Ground-state phase diagram of the hard-core lattice gas on the chain

The infinite chain has a site at every integer x, and R is the distance between two sites. Each site has an occupation n = 0 or 1, and H = Σ V nᵢnⱼ − Σ μ nᵢ, counting each pair once, with couplings labelled by symmetry class. No two particles may form a pair of class 1.

class | R² | example | pairs per site
1 | 1 | 0 to 1 | 1
2 | 4 | 0 to 2 | 1
3 | 9 | 0 to 3 | 1
5 | 25 | −4 to 1 | 1

Bound the ground-state energy per site, E₀, for all real V₂, V₃, V₅ and μ.

With spatial averages θ = ⟨n⟩ and P = ⟨nᵢnⱼ⟩, the energy per site is E = −μθ + V₂P₂ + V₃P₃ + V₅P₅. An inequality that holds in every state of a small cluster can be averaged over all the cluster's symmetry images. That makes it a linear constraint on these moments in any configuration, periodic or not. Below, a, b, c, … are the values on a cluster's sites, in order, and brackets give the classes of their pairs.

On the straight row a at 0, b at 1, c at 3 [ab excluded; bc in class 2; ac in 3], the integer N = a+b−c has ⟨N⟩ = θ and ⟨N²⟩ = 3θ − 2P₂ − 2P₃, so N(N−1) ≥ 0 gives L₁ = θ − P₂ − P₃ ≥ 0.
On the straight row a at −3, b at 0, c at 2 [bc in 2; ab in 3; ac in 5], (a+b−c)(a+b−c−1) ≥ 0 gives L₂ = θ − P₂ + P₃ − P₅ ≥ 0.
On the sites of L₂, (b+c−a)(b+c−a−1) ≥ 0 gives L₃ = θ + P₂ − P₃ − P₅ ≥ 0.
On the straight row a at −1, b at 0, c at 1, d at 2 [ab, bc, cd excluded; ac, bd in 2; ad in 3], N = a+b+c+d has ⟨N⟩ = 4θ and ⟨N²⟩ = 4θ + 4P₂ + 2P₃, so (N−1)(N−2) ≥ 0 gives L₄ = 1 − 4θ + 2P₂ + P₃ ≥ 0.
On the straight row a at −2, b at −1, c at 0, d at 1, e at 2, f at 3 [ab, bc, cd, de, ef excluded; bd, ce in 2; ad, be, cf in 3; af in 5], L₅ = ⟨(1−b)(1−c)(1−d)(1−e)(1−f) + ad(1−f) + f(1−a)(1−b)(1−d)⟩ = 1 − 4θ + 2P₂ + 3P₃ − P₅ ≥ 0.
On the straight row a at −2, b at −1, c at 0, d at 1, e at 2, f at 3 [ab, bc, cd, de, ef excluded; ac, bd, ce, df in 2; be in 3; af in 5], L₆ = ⟨bdf + (1−b)(1−c)(1−d)(1−e)(1−f) + ac(1−f) + f(1−a)(1−b)(1−c)⟩ = 1 − 4θ + 4P₂ + P₃ − P₅ ≥ 0.

These, with the obvious P₂ ≥ 0, P₃ ≥ 0 and P₅ ≥ 0, enclose a polytope with 6 vertices. As E is linear, its least value at a vertex bounds E₀ from below.

vertex | k with Lₖ = 0 | θ | P₂ | P₃ | P₅ | E
I | 1, 2, 3 | 0 | 0 | 0 | 0 | 0
II | 1, 2, 4, 5 | 1/2 | 1/2 | 0 | 0 | (V₂ − μ)/2
III | 1, 3, 4, 6 | 1/3 | 0 | 1/3 | 0 | (V₃ − μ)/3
IV | 4, 5, 6 | 1/4 | 0 | 0 | 0 | −μ/4
V | 1, 2, 3, 4, 5, 6 | 2/5 | 1/5 | 1/5 | 2/5 | (V₂ + V₃ + 2V₅ − 2μ)/5
VI | 2, 3, 5, 6 | 1/5 | 0 | 0 | 1/5 | (V₅ − μ)/5

Periodic structures realize these:
I: the empty lattice.
II: particles only where x ≡ 0 mod 2 (2-site cell).
III: particles only where x ≡ 0 mod 3 (3-site cell).
IV: particles only where x ≡ 0 mod 4 (4-site cell).
V: particles only where x ≡ 0, 2 mod 5 (5-site cell).
VI: particles only where x ≡ 0 mod 5 (5-site cell).

As all 6 are realized, the bound is always exact. A realized vertex is a ground state wherever no adjacent vertex (in brackets) is lower, for example:
IV: μ ≥ 0 (I), 2V₂ ≥ μ (II), 4V₃ ≥ μ (III), 4V₂ + 4V₃ + 8V₅ ≥ 3μ (V), 4V₅ + μ ≥ 0 (VI).
V: 2μ ≥ V₂ + V₃ + 2V₅ (I), 3V₂ ≥ 2V₃ + 4V₅ + μ (II), 2V₃ + μ ≥ 3V₂ + 6V₅ (III), 3μ ≥ 4V₂ + 4V₃ + 8V₅ (IV), μ ≥ V₂ + V₃ + V₅ (VI).
VI: μ ≥ V₅ (I), 5V₂ ≥ 2V₅ + 3μ (II), 5V₃ ≥ 3V₅ + 2μ (III), 4V₅ + μ ≤ 0 (IV), V₂ + V₃ + V₅ ≥ μ (V).

The last table starts from the box in which each moment has its own range, and admits the Lₖ by cluster size. It counts the region's vertices and those that a structure realizes. The searches whose results were kept took 0.2 s, with candidate clusters and inequalities already listed.

inequalities | vertices | realized | relative volume
none | 16 | 1 | 960
up to 3 sites | 6 | 1 | 80.0
up to 4 sites | 6 | 5 | 1.08
up to 6 sites | 6 | 6 | 1.00